Ising model on the rhombohedral lattice of chains: how to share the energy among clusters

The infinite rhombohedral lattice of chains consists of the integer points (x, y, z) with x − y ≡ z mod 3, with metric R² = 10x² + 10xy + 10y² + z². Each site has a spin σ = ±1, and H = Σ J σᵢσⱼ, counting each pair once, with couplings labelled by symmetry class.

class | R² | example | pairs per site
1 | 9 | (0,0,0) to (0,0,3) | 1
2 | 11 | (0,0,0) to (1,0,1) | 3
3 | 14 | (0,0,0) to (0,1,2) | 3
4 | 26 | (0,0,0) to (1,0,4) | 3

Bound the ground-state energy per site, E₀, for (J₁, J₂, J₃, J₄) = (4, −1, −1, 3), (−5, 1, 2, 1) and (4, 4, 1, 1).

With spatial averages C = ⟨σᵢσⱼ⟩, the energy per site is E = J₁C₁ + 3J₂C₂ + 3J₃C₃ + 3J₄C₄. If a cluster's energy ε averages to E over its symmetry images, then E₀ ≥ min ε. Equal shares divide each coefficient by the number of such terms in the cluster. Optimized shares, from a linear program, move weight between terms that are congruent under the lattice's symmetries. Consistent marginals also allow differences of congruent products that are not in H, which average to zero too. Every bound is checked exactly on all states. The clusters need not be nested, and a site's letter also stands for its value.

sites | cluster | terms in C₁, C₂, C₃, C₄ | states up to symmetry
6 | a (0,0,−3), b (0,0,0), c (0,−1,1), d (1,0,1), e (−1,1,1), f (0,0,3) | 2, 3, 3, 3 | 32
9 | a (1,0,−2), b (2,−1,0), c (0,0,0), d (1,1,0), e (1,0,1), f (1,−1,2), g (2,0,2), k (0,1,2), l (1,0,4) | 2, 6, 12, 6 | 92
10 | a (1,0,−2), b (0,1,−1), c (0,0,0), d (1,1,0), e (1,0,1), f (0,1,2), g (0,0,3), k (1,1,3), l (1,0,4), m (0,1,5) | 6, 11, 10, 6 | 336
13 | a (1,−1,−1), b (2,0,−1), c (0,1,−1), d (2,−1,0), e (0,0,0), f (1,1,0), g (1,0,1), k (1,−1,2), l (2,0,2), m (0,1,2), o (2,−1,3), p (0,0,3), r (1,1,3) | 6, 18, 12, 6 | 860

The 6-site cluster can be checked by hand. The table below lists its states up to symmetry and a flip of all spins, with their sums of the terms in C₁, C₂, C₃, C₄, and their energies.
For (4, −1, −1, 3), equal shares for (C₁, C₂, C₃, C₄) are (2, −1, −1, 3), which gives ε₁ ≥ −15. Adding bf − ab, which averages to 0, gives ε₁′ ≥ −13.
For (−5, 1, 2, 1), equal shares are (−5/2, 1, 2, 1), which gives ε₂ ≥ −17.
For (4, 4, 1, 1), equal shares are (2, 4, 1, 1), which gives ε₃ ≥ −14.

abcdef | sums of its terms | ε₁ | ε₁′ | 2ε₂ | ε₃
++++++ | 2, 3, 3, 3 | 7 | 7 | 14 | 22
+++++− | 0, 3, −3, 3 | 9 | 7 | 0 | 12
++++−+ | 2, 1, 1, 1 | 5 | 5 | −2 | 10
++++−− | 0, 1, −1, 1 | 3 | 1 | 0 | 4
+++−−+ | 2, −1, −1, −1 | 3 | 3 | −18 | −2
+++−−− | 0, −1, 1, −1 | −3 | −5 | 0 | −4
++−−−+ | 2, −3, −3, −3 | 1 | 1 | −34 | −14
++−−−− | 0, −3, 3, −3 | −9 | −11 | 0 | −12
+−++++ | −2, −3, 3, 3 | 5 | 5 | 22 | −10
+−+++− | 0, −3, −3, 3 | 15 | 17 | −12 | −12
+−++−+ | −2, −1, 1, 1 | −1 | −1 | 14 | −6
+−++−− | 0, −1, −1, 1 | 5 | 7 | −4 | −4
+−+−−+ | −2, 1, −1, −1 | −7 | −7 | 6 | −2
+−+−−− | 0, 1, 1, −1 | −5 | −3 | 4 | 4
+−−−−+ | −2, 3, −3, −3 | −13 | −13 | −2 | 2
+−−−−− | 0, 3, 3, −3 | −15 | −13 | 12 | 12

For (4, −1, −1, 3), take σ = −1 only where z ≡ 0, 1, 2, 3 mod 8 (8-site cell). Its moments (C₁, C₂, C₃, C₄) are (−1/2, 1/2, 0, −1), so E₀ ≤ −25/2. The table gives a lowest state of each cluster under equal shares, and its lower bounds. Gaps, in brackets, are relative to the ordering energy (a uniformly random configuration’s energy minus this one’s), 25/2. Consistent marginals gain nothing over optimized shares on these clusters.

sites | lowest state | equal | optimized
6 | +−−−−− | −15 (20%) | −13 (4.0%)
9 | +−−−−−−−+ | −16 (28%) | −25/2
10 | +++++−−−−− | −2209/165 (7.1%) | −25/2
13 | +++++++−−−−−− | −27/2 (8.0%) | −25/2

So E₀ = −25/2. On 6 sites equal shares pick +−−−−−, which, averaged over the cluster's symmetries, gives ⟨ab⟩ = −1 but ⟨bf⟩ = 1, although these are congruent.

For (−5, 1, 2, 1), take σ = −1 only where y ≡ 0 mod 2 (2-site cell). Its moments are (1, −1/3, −1/3, −1/3), so E₀ ≤ −9. Gaps, in brackets, are relative to the ordering energy, 9. Consistent marginals gain nothing over optimized shares on these clusters. An entry “same” repeats the bound to its left.

sites | lowest state | equal | optimized
6 | ++−−−+ | −17 (89%) | same
9 | +−−−+−−−+ | −11 (22%) | −9
10 | ++−−++−−++ | −603/55 (22%) | −9
13 | +++−−−++++−−− | −13 (44%) | −9

So E₀ = −9. On 9 sites equal shares pick +−−−+−−−+, which gives ⟨bf⟩ = 1 but ⟨ab⟩ = −1.

For (4, 4, 1, 1), take σ = −1 only where z ≡ 0 mod 2 (2-site cell). Its moments are (−1, −1, 1, 1), so E₀ ≤ −10. Gaps, in brackets, are relative to the ordering energy, 10. Consistent marginals gain nothing over optimized shares on these clusters.

sites | lowest state | equal | optimized
6 | ++−−−+ | −14 (40%) | same
9 | +−−−+−−−+ | −11 (10%) | −10
10 | +−++−−++−+ | −1796/165 (8.8%) | −10
13 | +++−−−+−−−+++ | −10 | same

So E₀ = −10.

The linear programs for the two largest clusters took 0.2 s on 10 sites and 0.3 s on 13 sites.